The minimal polynomial of six Majorana fermions with four couplings

The γᵢ are Hermitian, with γᵢγⱼ + γⱼγᵢ = 2δᵢⱼ, and act on 8 states, of both fermion parities. A string is a Hermitian product such as iγ₁γ₂, and squares to 1. Without writing a matrix, find the lowest eigenvalue E₀ of
  (a) H = −3γ₁γ₂γ₃γ₆ + 4γ₁γ₂γ₄γ₅ + 2γ₂γ₄γ₅γ₆ − γ₃γ₄γ₅γ₆
  (b) H = −γ₁γ₂γ₃γ₆ − γ₁γ₂γ₄γ₅ − γ₂γ₄γ₅γ₆ + γ₃γ₄γ₅γ₆
  (c) H = −3γ₁γ₂γ₃γ₆ − 3γ₁γ₂γ₄γ₅ − 3γ₂γ₄γ₅γ₆ + 2γ₃γ₄γ₅γ₆

(a) In H², only commuting pairs leave cross terms:
  2(−3γ₁γ₂γ₃γ₆)(4γ₁γ₂γ₄γ₅) = 24γ₃γ₄γ₅γ₆
  2(−3γ₁γ₂γ₃γ₆)(2γ₂γ₄γ₅γ₆) = −12γ₁γ₃γ₄γ₅
  2(−3γ₁γ₂γ₃γ₆)(−γ₃γ₄γ₅γ₆) = −6γ₁γ₂γ₄γ₅
  2(4γ₁γ₂γ₄γ₅)(−γ₃γ₄γ₅γ₆) = 8γ₁γ₂γ₃γ₆
Multiplying on,
  H² = 30 + 24γ₃γ₄γ₅γ₆ − 12γ₁γ₃γ₄γ₅ − 6γ₁γ₂γ₄γ₅ + 8γ₁γ₂γ₃γ₆
  H³ = −72 − 216γ₁γ₂γ₃γ₆ + 200γ₁γ₂γ₄γ₅ + 96γ₂γ₄γ₅γ₆ − 80γ₃γ₄γ₅γ₆ + 16γ₁γ₃γ₄γ₅
  H⁴ = 1720 + 1536γ₃γ₄γ₅γ₆ − 720γ₁γ₃γ₄γ₅ − 744γ₁γ₂γ₄γ₅ + 768γ₁γ₂γ₃γ₆ − 192γ₂γ₄γ₅γ₆

Try H⁴ = a + bH + cH² + dH³. Four of the coefficients require
  γ₂γ₄γ₅γ₆: 2b + 96d = −192
  γ₁γ₃γ₄γ₅: −12c + 16d = −720
  constant: a + 30c − 72d = 1720
  γ₁γ₂γ₃γ₆: −3b + 8c − 216d = 768
The only solution is a = −80, b = −96, c = 60, d = 0, and it fits every string. No lower degree works, so the eigenvalues are exactly the roots of x⁴ − 60x² + 96x + 80 = (x² + 6x − 20)(x² − 6x − 4). The factor x² + 6x − 20 first vanishes at −3 − √29 ≈ −8.39 and x² − 6x − 4 first vanishes at 3 − √13 ≈ −0.61. The lowest root is −3 − √29 ≈ −8.3852.

Dividing out that root leaves q(x) = x³ + (−3 − √29)x² + (−22 + 6√29)x − 12 + 4√29, with q(E₀) = −696 − 104√29, and the projector on the lowest level is
  q(H)/q(E₀) = (1/4)[1 + γ₁γ₂γ₃γ₆ − (5√29/29)γ₁γ₂γ₄γ₅ − (2√29/29)γ₂γ₄γ₅γ₆ + (5√29/29)γ₃γ₄γ₅γ₆ − (2√29/29)γ₁γ₃γ₄γ₅].
Its trace is 8·(1/4) = 2, the number of ground states, and each coefficient in the bracket is that string's mean over them. As a check, ⟨H⟩ = −3 + 4·(−5√29/29) + 2·(−2√29/29) − 5√29/29 = −3 − √29.

(b) The cross terms are
  2(−γ₁γ₂γ₃γ₆)(−γ₁γ₂γ₄γ₅) = −2γ₃γ₄γ₅γ₆
  2(−γ₁γ₂γ₃γ₆)(−γ₂γ₄γ₅γ₆) = 2γ₁γ₃γ₄γ₅
  2(−γ₁γ₂γ₃γ₆)(γ₃γ₄γ₅γ₆) = 2γ₁γ₂γ₄γ₅
  2(−γ₁γ₂γ₄γ₅)(γ₃γ₄γ₅γ₆) = 2γ₁γ₂γ₃γ₆
Multiplying on,
  H² = 4 − 2γ₃γ₄γ₅γ₆ + 2γ₁γ₃γ₄γ₅ + 2γ₁γ₂γ₄γ₅ + 2γ₁γ₂γ₃γ₆
  H³ = −6 − 10γ₁γ₂γ₃γ₆ − 8γ₁γ₂γ₄γ₅ − 6γ₂γ₄γ₅γ₆ + 8γ₃γ₄γ₅γ₆ − 2γ₁γ₃γ₄γ₅
  H⁴ = 32 − 24γ₃γ₄γ₅γ₆ + 16γ₁γ₃γ₄γ₅ + 24γ₁γ₂γ₄γ₅ + 24γ₁γ₂γ₃γ₆ + 8γ₂γ₄γ₅γ₆

Try H⁴ = a + bH + cH² + dH³. Four of the coefficients require
  γ₂γ₄γ₅γ₆: −b − 6d = 8
  γ₁γ₃γ₄γ₅: 2c − 2d = 16
  constant: a + 4c − 6d = 32
  γ₁γ₂γ₃γ₆: −b + 2c − 10d = 24
The only solution is a = 0, b = −8, c = 8, d = 0, which fits every string and gives x⁴ − 8x² + 8x = x(x − 2)(x² + 2x − 4). The lowest root is −1 − √5 ≈ −3.2361.

Now q(x) = x³ + (−1 − √5)x² + (−2 + 2√5)x, with q(E₀) = −40 − 16√5, and
  q(H)/q(E₀) = (1/4)[1 + γ₁γ₂γ₃γ₆ + (2√5/5)γ₁γ₂γ₄γ₅ + (√5/5)γ₂γ₄γ₅γ₆ − (2√5/5)γ₃γ₄γ₅γ₆ + (√5/5)γ₁γ₃γ₄γ₅].
Its trace is 8·(1/4) = 2. As a check, ⟨H⟩ = −1 − 2√5/5 − √5/5 − 2√5/5 = −1 − √5.

(c) The cross terms are
  2(−3γ₁γ₂γ₃γ₆)(−3γ₁γ₂γ₄γ₅) = −18γ₃γ₄γ₅γ₆
  2(−3γ₁γ₂γ₃γ₆)(−3γ₂γ₄γ₅γ₆) = 18γ₁γ₃γ₄γ₅
  2(−3γ₁γ₂γ₃γ₆)(2γ₃γ₄γ₅γ₆) = 12γ₁γ₂γ₄γ₅
  2(−3γ₁γ₂γ₄γ₅)(2γ₃γ₄γ₅γ₆) = 12γ₁γ₂γ₃γ₆
Multiplying on,
  H² = 31 − 18γ₃γ₄γ₅γ₆ + 18γ₁γ₃γ₄γ₅ + 12γ₁γ₂γ₄γ₅ + 12γ₁γ₂γ₃γ₆
  H³ = −108 − 225γ₁γ₂γ₃γ₆ − 171γ₁γ₂γ₄γ₅ − 147γ₂γ₄γ₅γ₆ + 134γ₃γ₄γ₅γ₆ − 36γ₁γ₃γ₄γ₅
  H⁴ = 1897 − 1404γ₃γ₄γ₅γ₆ + 1116γ₁γ₃γ₄γ₅ + 1176γ₁γ₂γ₄γ₅ + 1176γ₁γ₂γ₃γ₆ + 432γ₂γ₄γ₅γ₆

Try H⁴ = a + bH + cH² + dH³. Four of the coefficients require
  γ₂γ₄γ₅γ₆: −3b − 147d = 432
  γ₁γ₃γ₄γ₅: 18c − 36d = 1116
  constant: a + 31c − 108d = 1897
  γ₁γ₂γ₃γ₆: −3b + 12c − 225d = 1176
The only solution is a = −25, b = −144, c = 62, d = 0, which fits every string and gives x⁴ − 62x² + 144x + 25 = (x² + 6x − 25)(x² − 6x − 1). The factor x² + 6x − 25 first vanishes at −3 − √34 ≈ −8.83 and x² − 6x − 1 first vanishes at 3 − √10 ≈ −0.16. The lowest root is −3 − √34 ≈ −8.8310.

Now q(x) = x³ + (−3 − √34)x² + (−19 + 6√34)x − 3 + √34, with q(E₀) = −816 − 120√34, and
  q(H)/q(E₀) = (1/4)[1 + γ₁γ₂γ₃γ₆ + (5√34/34)γ₁γ₂γ₄γ₅ + (3√34/34)γ₂γ₄γ₅γ₆ − (5√34/34)γ₃γ₄γ₅γ₆ + (3√34/34)γ₁γ₃γ₄γ₅].
Its trace is 8·(1/4) = 2. As a check, ⟨H⟩ = −3 − 3·(5√34/34) − 3·(3√34/34) + 2·(−5√34/34) = −3 − √34.